Spin conditions in density-matrix bounds: HBAl, (5e, 7o)

The model geometry is linear, with these bond lengths in Å: Al–B 2.18; B–H 1.21. H is the Coulomb Hamiltonian of 5 electrons in the 7 natural orbitals of a ²B₂ CASSCF/def2-SVP solution, with 7 inner orbitals (5 a₁, 1 b₁, 1 b₂) kept full. This finite model is defined by its integrals in double precision, and its lower bounds say nothing about the continuum.

Orbitals (C2v labels; main atomic weights; outer means beyond the valence shells):
1 (a₁): σ(B–H); H 1s 48%, B 2p 31%
2 (a₁): σ on Al; Al 3s 76%, Al 3p 22%
3 (b₂): π(Al–B); B 2p 82%, Al 3p 16%
4 (b₁): Al 3pπ
5 (b₂): π*(Al–B); Al 3p 76%, B 2p 12%, non-valence 12%
6 (a₁): σ*(B–H); H 1s 50%, B 2s 24%
7 (b₁): partly outer π

The determinant Φ with occupations |2210000⟩ and unpaired spins up lies at −266.9586 hartree. E is H's lowest doublet eigenvalue, in millihartree (mEh) from there, and −E will be called the correlation energy. How much does each way of imposing the spin tighten the lower bound, and can the bounds order the doublet and the quartet of this H?

Energy bounds are rounded outwards (lower ones down, upper ones up). The gaps and percentages that follow come from the printed numbers.

⟨H⟩ is linear in the one- and two-electron density matrices (the moments), so its minimum under conditions that every state obeys is a lower bound, here certified in interval arithmetic. The minimizing moments are called the optimum. With annihilators a, occupations n = a†a and their total N, ⟨B†B⟩ ≥ 0 for any linear combination B of monomials aa (D), a†a† (Q) or a†a (G). For aaa (T1) or a†aa (T2), the three-electron terms cancel in ⟨B†B + BB†⟩ ≥ 0. T2′ is ⟨B†B + CC†⟩ ≥ 0, where C is of type a†aa and B adds single annihilators to it.

Full CI (124 ²B₂ functions) gives a state Ψ with the leading weights |2210000⟩ 0.926, |2012000⟩ 0.034, |2010200⟩ 0.023, |0210020⟩ 0.0073, |0210002⟩ 0.0036, |2020100⟩ 0.0031 and occupations 1.975, 1.878, 1.003, 0.069, 0.050, 0.017, 0.008. Ψ proves E ≤ −49.954 and is numerically exact, so a lower bound's gap to that is its own slack. The lowest quartet (⁴A₂, led by |2111000⟩ 0.984, |0111020⟩ 0.0077) is at most 63.144 and the lowest sextet (⁶B₁, led by |1111100⟩ 0.987, |1011110⟩ 0.0069) is at most 580.0.

With only ⟨X(N − 5)⟩ = 0, for X = 1 or a†a, every spin is admitted. ⟨X(S_z − 1/2)⟩ = 0 admits every S ≥ 1/2. ⟨S²⟩ = 3/4 can also be put on spin-averaged moments. One can also fix ⟨S²⟩ together with any S_z of the doublet. In the top component, S_z = 1/2, which is Ψ's and has 3 ↑ and 2 ↓ electrons, ⟨S₋S₊⟩ = 3/4 − 1/2×3/2 = 0, so ⟨XS₊⟩ = 0 as well.

Lower bounds on E, with gaps over the correlation energy (– was not run):
imposed | moments | DQG | DQG+T1 | DQG+T1+T2′ | seconds | ⟨S²⟩ at DQG
no spin | 209 | −54.26 (8.6%) | −52.33 (4.8%) | −50.020 (0.13%) | 0.07/0.1/0.7 | 0.71
S², averaged | 209 | −54.22 (8.5%) | −52.16 (4.4%) | −50.017 (0.13%) | 0.07/0.1/0.6 | 0.75
S_z = 1/2 alone | 503 | −51.271 (2.6%) | −50.471 (1.0%) | – | 0.2/0.4 | 0.76
S², S_z = 1/2, S₊ | 503 | −51.101 (2.3%) | −50.438 (0.97%) | −49.959 (0.010%) | 0.2/0.5/3.0 | 0.75

The top component closes 73% of the averaged DQG gap.

With S_z = 1/2 alone, the DQG optimum breaks ⟨XS₊⟩ = 0 for X = a†₃↓a₃↑.
term of XS₊ | Ψ | that optimum
a†₁↑a†₃↓a₃↑a₁↓ | 0.000 | 0.000
a†₂↑a†₃↓a₃↑a₂↓ | 0.000 | 0.001
n₃↓ − n₃↑n₃↓ | 0.001 | 0.006
a†₃↓a†₄↑a₄↓a₃↑ | 0.000 | 0.000
a†₃↓a†₅↑a₅↓a₃↑ | 0.000 | 0.000
a†₃↓a†₆↑a₆↓a₃↑ | 0.000 | 0.000
a†₃↓a†₇↑a₇↓a₃↑ | 0.000 | 0.000
sum | 0.001 (0 before rounding) | 0.007

Even in the top component, the DQG optimum violates T1, for example on orbitals 2 [σ on Al], 4 [Al 3pπ] and 5 [π*(Al–B)]. Take B₁ = a₅↑a₄↓a₄↑ and B₂ = a₅↑a₂↓a₂↑ (braces are anticommutators).
rounded mean of | Ψ | DQG
{B₁†, B₁} = n₄↑n₄↓n₅↑ + (1−n₄↑)(1−n₄↓)(1−n₅↑) = 1 − n₄↑ − n₄↓ − n₅↑ + n₄↑n₄↓ + n₄↑n₅↑ + n₄↓n₅↑ | 0.9385 | 0.9376
{B₂†, B₂} = n₂↑n₂↓n₅↑ + (1−n₂↑)(1−n₂↓)(1−n₅↑) | 0.0347 | 0.0322
{B₁†, B₂} = [n₅↑ + (1−n₅↑)]a†₄↑a†₄↓a₂↓a₂↑ = a†₄↑a†₄↓a₂↓a₂↑ | −0.1799 | −0.1795
In the last column the cross term's size exceeds the Cauchy–Schwarz limit √(0.9376×0.0322) = 0.1738. For B = B₁ + 5B₂, ⟨B†B + BB†⟩ = 0.9376 + 25×0.0322 − 10×0.1795 = −0.0524, against 0.0070 in Ψ. Alone, this 2×2 block gives E ≥ −50.988, closing 9.9% of the gap.

There too, the DQG optimum violates T2, for example on orbitals 1 [σ(B–H)] and 4 [Al 3pπ]. For B = a†₁↓a₄↓a₁↑, {B†, B} = n₁↑(1−n₁↓)n₄↓ + (1−n₁↑)n₁↓(1−n₄↓) = n₁↓ − n₁↑n₁↓ + n₁↑n₄↓ − n₁↓n₄↓ has the mean 0.0003 in Ψ, but −0.0014 in that optimum. Alone, this inequality gives E ≥ −51.097, closing 0.3% of the gap.

With averaged moments, the DQG optimum violates T1, for example on orbitals 2 [σ on Al], 3 [π(Al–B)] and 4 [Al 3pπ]. Take B₁ = a₄↑a₃↑a₂↓ and B₂ = a₄↑a₃↓a₂↑.
rounded mean of | averaged Ψ | DQG
{B₁†, B₁} = n₂↓n₃↑n₄↑ + (1−n₂↓)(1−n₃↑)(1−n₄↑) = 1 − n₂↓ − n₃↑ − n₄↑ + n₂↓n₃↑ + n₂↓n₄↑ + n₃↑n₄↑ | 0.012 | 0.011
{B₂†, B₂} = n₂↑n₃↓n₄↑ + (1−n₂↑)(1−n₃↓)(1−n₄↑) | 0.012 | 0.005
{B₁†, B₂} = [n₄↑ + (1−n₄↑)]a†₂↓a†₃↑a₃↓a₂↑ = a†₂↓a†₃↑a₃↓a₂↑ | 0.000 | 0.015
In the last column the cross term's size exceeds the Cauchy–Schwarz limit √(0.011×0.005) = 0.007. For B = B₁ − B₂, ⟨B†B + BB†⟩ = 0.011 + 0.005 − 2×0.015 = −0.014, against 0.024 in the averaged Ψ.

The quartet is bounded with averaged moments and ⟨S²⟩ = 15/4. With the top component's bounds and the two trial energies, that encloses its height above the doublet.
conditions | quartet ≥ | at least | at most
DQG | 57.83 | 57.83 − (−49.954) = 107.784 | 63.144 − (−51.101) = 114.245
DQG+T1 | 60.27 | 60.27 − (−49.954) = 110.224 | 63.144 − (−50.438) = 113.582
DQG+T1+T2′ | 63.056 | 63.056 − (−49.954) = 113.010 | 63.144 − (−49.959) = 113.103
DQG proves that the doublet is the lower of the two in these orbitals, and the last rung pins the splitting to a width of 0.093, or 0.082% of the trial energies' difference.